A massless particle in a harmonic trap with a Gaussian plug in two dimensions: local-energy bounds for a nonlocal operator

In the continuum in two dimensions (ħ = c = 1), H = |p| + V(r), where |p| = √(−∇²) and V = r²/2 + 20e^(−0.5r²). Bound the lowest level E for m = 0, |m| = 1 and |m| = 3. Gaps are relative to the kinetic energy.

Bounds are rounded outwards (lower ones down, upper ones up). Gaps come from the printed numbers.

Dividing out r^|m| turns each sector into the radial problem in D = 2 + 2|m| dimensions. The kernel of |p| is negative off the diagonal, so Barta's inequality survives: E ≥ inf L, with L = V + (|p|ψ)/ψ, for any positive ψ. Take ψ = z^h Q(z), with z = a²/(a² + r²), h = (D + 1)/2 and a polynomial Q. Since z^h is the Poisson kernel, |p| acts on it by a derivative in a, and further derivatives give |p|z^(h+j) = z^h Tⱼ(z)/a, with T₀ = 2hz − 1 and Tⱼ₊₁ = Tⱼ + [Tⱼ/2 − (1 − z)(hTⱼ + zTⱼ′)]/(h + j). For each number of terms, a is chosen anew and linear programs choose Q, which is rounded to integers, and interval arithmetic proves each infimum. The tables show L at a few radii, the Ritz upper bound from the same functions, and the gap between the two bounds.

For m = 0, D = 2, and the recursion starts with T₀ = −1 + 3z, T₁ = −1/3 − 2z + 5z², T₂ = −1/5 − 3z/5 − 3z² + 7z³ and T₃ = −1/7 − 12z/35 − 6z²/7 − 4z³ + 9z⁴.
- a = 4 and Q = 1 give L = V + (−1 + 3z)/4 ≥ 4.2, tightest at r ≈ 2.5. This ψ has ⟨|p|⟩ = 1/4 and ⟨V⟩ ≈ 11.718.
- a = 2.5 and Q = 32 − 31z give L = V + (−130 + 948z − 930z²)/(15Q) ≥ 4.45, tightest at r ≈ 2.5.
- a = 2 and Q = 1 + 23993z − 60615z² + 38759z³ give L = V + (−21190 − 373542z + 4028820z² − 8690115z³ + 5232465z⁴)/(30Q) ≥ 4.65, tightest at r ≈ 1.1 and 2.5.
- a = 2.5 and Q = 87 − 1070z + 4786z² − 9381z³ + 8333z⁴ − 2754z⁵ give L ≥ 5.04, tightest at r ≈ 2.5.
- With three terms the search removed under 15% of the error, so no bound is listed.
terms | L(0.5) | L(1.5) | L(3) | L(6) | L(15) | lower | upper | gap | lower bound's time
1 | 18.26 | 8.03 | 4.95 | 17.98 | 112.3 | 4.2 | 11.968 | 858% | 7 ms
2 | 15.39 | 8.08 | 5.08 | 17.98 | 112.3 | 4.45 | 10.115 | 626% | 0.1 s
4 | 19.35 | 7.122 | 5.191 | 17.52 | 110.3 | 4.65 | 6.0562 | 155% | 0.2 s
6 | 18.88 | 5.617 | 5.336 | 17.73 | 112.5 | 5.04 | 5.6612 | 69% | 2.6 s
With up to eight terms Ritz reaches 5.4655, which leaves a gap of 47% of the kinetic energy, itself about 0.905.

For |m| = 1, D = 4, and the recursion starts with T₀ = −1 + 5z, T₁ = −1/5 − 2z + 7z², T₂ = −3/35 − 3z/7 − 3z² + 9z³ and T₃ = −1/21 − 4z/21 − 2z²/3 − 4z³ + 11z⁴.
- a = 3 and Q = 1 give L = V + (−1 + 5z)/3 ≥ 4.65, tightest at r ≈ 2.5. This ψ has ⟨|p|⟩ = 2/3 and ⟨V⟩ ≈ 7.5943.
- a = 1.5 and Q = 3 − 9z + 7z² give L = V + (−6 + 100z − 280z² + 210z³)/(5Q) ≥ 4.85, tightest at r ≈ 2.5.
- a = 2 and Q = 1 + 28531z − 79129z² + 55748z³ give L = V + (−33167 − 709028z + 8398712z² − 19638213z³ + 12877788z⁴)/(42Q) ≥ 4.96, tightest at r ≈ 1.3 and 2.5.
- a = 2.5 and Q = 71 − 822z + 3520z² − 6794z³ + 6037z⁴ − 2011z⁵ give L ≥ 5.27, tightest at r ≈ 4.2.
- With two terms the search removed under 15% of the error, so no bound is listed.
terms | L(0.5) | L(1.5) | L(3) | L(6) | L(15) | lower | upper | gap | lower bound's time
1 | 19.06 | 8.62 | 5.22 | 18.00 | 112.2 | 4.65 | 8.261 | 331% | 4 ms
3 | 21.39 | 7.82 | 5.33 | 17.92 | 112.2 | 4.85 | 6.791 | 178% | 0.1 s
4 | 21.24 | 5.85 | 5.43 | 17.57 | 110.3 | 4.96 | 5.975 | 93% | 0.2 s
6 | 19.34 | 5.78 | 5.51 | 18.27 | 112.5 | 5.27 | 5.709 | 40% | 3.3 s
With up to eight terms Ritz reaches 5.594, which leaves a gap of 30% of the kinetic energy, itself about 1.09.

For |m| = 3, D = 8, and the recursion starts with T₀ = −1 + 9z, T₁ = −1/9 − 2z + 11z², T₂ = −1/33 − 3z/11 − 3z² + 13z³ and T₃ = −5/429 − 12z/143 − 6z²/13 − 4z³ + 15z⁴.
- a = 3 and Q = 1 give L = V + (−1 + 9z)/3 ≥ 5.43, tightest at r ≈ 2.5. This ψ has ⟨|p|⟩ = 4/3 and ⟨V⟩ ≈ 6.1258.
- a = 2 and Q = 5 − 14z + 10z² give L = V + (−371 + 6957z − 18216z² + 12870z³)/(198Q) ≥ 5.59, tightest at r ≈ 2.5.
- a = 2 and Q = 1 + 35182z − 109260z² + 86433z³ give L = V + (−2067668 − 61531389z + 868583232z² − 2272986144z³ + 1668589065z⁴)/(2574Q) ≥ 5.65, tightest at r ≈ 1.6 and 2.6.
- a = 2.5 and Q = 106 − 1194z + 5040z² − 9785z³ + 8849z⁴ − 3014z⁵ give L ≥ 5.93, tightest at r ≈ 2.6.
- With two terms the search removed under 15% of the error, so no bound is listed.
terms | L(0.5) | L(1.5) | L(3) | L(6) | L(15) | lower | upper | gap | lower bound's time
1 | 20.36 | 9.68 | 5.89 | 18.27 | 112.3 | 5.43 | 7.460 | 121% | 5 ms
3 | 23.48 | 7.40 | 6.02 | 18.21 | 112.2 | 5.59 | 6.825 | 74% | 0.1 s
4 | 23.50 | 6.16 | 6.01 | 17.75 | 110.6 | 5.65 | 6.385 | 44% | 0.2 s
6 | 20.10 | 8.41 | 6.06 | 18.71 | 112.5 | 5.93 | 6.160 | 14% | 2.5 s
With up to eight terms Ritz reaches 6.110, which leaves a gap of 11% of the kinetic energy, itself about 1.68.

These bounds don't separate m = 0 from |m| = 1.